Which solvable potential comes closest to a linear potential with a Yukawa centre in two dimensions?

In the continuum in two dimensions, H = −∇² + V(r) (ħ = 1, mass ½), with V(r) = r − e^(−2r)/r. With n radial nodes, bound the levels (n = 1, m = 0), (n = 0, |m| = 2), (n = 1, |m| = 1) and (n = 2, m = 0) by pointwise comparison with solvable potentials. Errors, in brackets, are relative to the kinetic energy.

Bounds are rounded outwards (lower ones down, upper ones up). Errors and the gap come from the printed numbers.

Let U be V plus the centrifugal term. If U − W ≥ c everywhere, min–max puts each level above c plus W's level, and U − W ≤ c puts it below. Each c is proved in interval arithmetic, for rounded parameters. Only some of the forms tried are listed. On each side the last is the best, leaving aside any that barely improves on a simpler one. Errors are measured from the middle of the node count's interval.

For n = 1, m = 0, U = r − e^(−2r)/r − 0.25/r², and a validated node count gives 3.343 < E < 3.344, with a kinetic energy near 1.40.
- The Coulomb form, W = s(s − 1)/r² − b/r, has the level −b²/(2n + 2s)². With s = 0.5 and b = 2.79: W = −0.25/r² − 2.79/r and U − W ≥ 3.318, tightest at r ≈ 1.6. Adding −(2.79/3)² ≈ −0.865 gives E ≥ 2.45 (64%).
- From below, the search found no gain from moving s away from 0.5 in the Coulomb form.
- The oscillator form, W = s(s − 1)/r² + b²r², has the level b(4n + 2s + 1). With s = 0.5 and b = 0.436: W = −0.25/r² + 0.190096r² and U − W ≤ 1.314, tightest at r ≈ 2.6. Adding 0.436·6 ≈ 2.616 gives E ≤ 3.93 (42%).
- The trigonometric Rosen–Morse form, W = s(s − 1)α²/sin²(αr) − bα cot(αr), has the level −b²/(2n + 2s)² + α²(n + s)² inside a wall at π/α. With α = 0.62, s = 1 and b = 2: W = −1.24 cot(0.62r) and U − W ≤ 2.642, tightest at r ≈ 0.46 and 3.4. Adding 1.24² − (2/4)² ≈ 1.288 gives E ≤ 3.93 (42%).
- From above, the search found no gain from moving s away from 0.5 in the oscillator form.
The gap is 106%. This is how far the two best curves lie from U:
r | 0.18 | 1.4 | 2.4 | 3.2 | 4.2
probability inside r | 2% | 15% | 51% | 84% | 98%
Coulomb, below | 8.49 | 0.03 | 0.24 | 0.75 | 1.55
trigonometric Rosen–Morse, above | 2.99 | 0.36 | 0.19 | 0.01 | 0.54

For n = 0, |m| = 2, U = r − e^(−2r)/r + 3.75/r², and a validated node count gives 3.8050 < E < 3.8051, with a kinetic energy near 1.29.
- Coulomb, with s = 2.5 and b = 5.44: W = 3.75/r² − 5.44/r and U − W ≥ 4.66, tightest at r ≈ 2.3. Adding −(5.44/5)² ≈ −1.184 gives E ≥ 3.47 (26%).
- The Pöschl–Teller form, W = α²s(s − 1)/sinh²(αr) − α²b(b + 1) sech²(αr), has the level −α²(b − s − 2n)² if b > s + 2n. With α = 0.22, s = 2.33 and b = 10.3: W = 0.14998676/sinh²(0.22r) − 5.633276 sech²(0.22r) and U − W ≥ 6.8662, tightest at r ≈ 1.6 and 3.1. Adding −(0.22·7.97)² ≈ −3.0744 gives E ≥ 3.791 (1.1%).
- Oscillator, with s = 2.5 and b = 0.44: W = 3.75/r² + 0.1936r² and U − W ≤ 1.29, tightest at r ≈ 2.6. Adding 0.44·6 ≈ 2.640 gives E ≤ 3.93 (9.7%).
- Trigonometric Rosen–Morse, with α = 0.42, s = 3.14 and b = 5.42: W = 1.18533744/sin²(0.42r) − 2.2764 cot(0.42r) and U − W ≤ 2.8428, tightest at r ≈ 1.6 and 3.3. Adding 1.3188² − (5.42/6.28)² ≈ 0.9944 gives E ≤ 3.838 (2.6%).

For n = 1, |m| = 1, U = r − e^(−2r)/r + 0.75/r², and a validated node count gives 4.4407 < E < 4.4408, with a kinetic energy near 1.54.
- Coulomb, with s = 1.5 and b = 5.39: W = 0.75/r² − 5.39/r and U − W ≥ 4.639, tightest at r ≈ 2.3. Adding −(5.39/5)² ≈ −1.162 gives E ≥ 3.47 (63%).
- Pöschl–Teller, with α = 0.22, s = 1.29 and b = 10.8: W = 0.01810644/sinh²(0.22r) − 6.168096 sech²(0.22r) and U − W ≥ 7.1161, tightest at r ≈ 0.87 and 3.8. Adding −(0.22·7.51)² ≈ −2.7298 gives E ≥ 4.386 (3.6%).
- Oscillator, with s = 1.5 and b = 0.395: W = 0.75/r² + 0.156025r² and U − W ≤ 1.602, tightest at r ≈ 3.2. Adding 0.395·8 ≈ 3.160 gives E ≤ 4.77 (21%).
- Trigonometric Rosen–Morse, with α = 0.46, s = 2.04 and b = 4: W = 0.44893056/sin²(0.46r) − 1.84 cot(0.46r) and U − W ≤ 3.06, tightest at r ≈ 0.93 and 3.9. Adding 1.3984² − (4/6.08)² ≈ 1.523 gives E ≤ 4.59 (9.7%).

For n = 2, m = 0, U = r − e^(−2r)/r − 0.25/r², and a validated node count gives 4.931 < E < 4.932, with a kinetic energy near 1.85.
- Coulomb, with s = 0.5 and b = 5.39: W = −0.25/r² − 5.39/r and U − W ≥ 4.639, tightest at r ≈ 2.3. Adding −(5.39/5)² ≈ −1.162 gives E ≥ 3.47 (79%).
- Trigonometric Rosen–Morse, with α = 0.48, s = 1.15 and b = 2.78: W = 0.039744/sin²(0.48r) − 1.3344 cot(0.48r) and U − W ≤ 3.54, tightest at r ≈ 0.46 and 4.6. Adding 1.512² − (2.78/6.3)² ≈ 2.091 gives E ≤ 5.64 (38%).
- Oscillator, with s = 0.5 and b = 0.371: W = −0.25/r² + 0.137641r² and U − W ≤ 1.817, tightest at r ≈ 3.6. Adding 0.371·10 ≈ 3.710 gives E ≤ 5.53 (32%).

By these comparisons, the step from (n = 1, m = 0) up to (n = 0, |m| = 2) is between −0.2 and 1.4, which leaves their order open.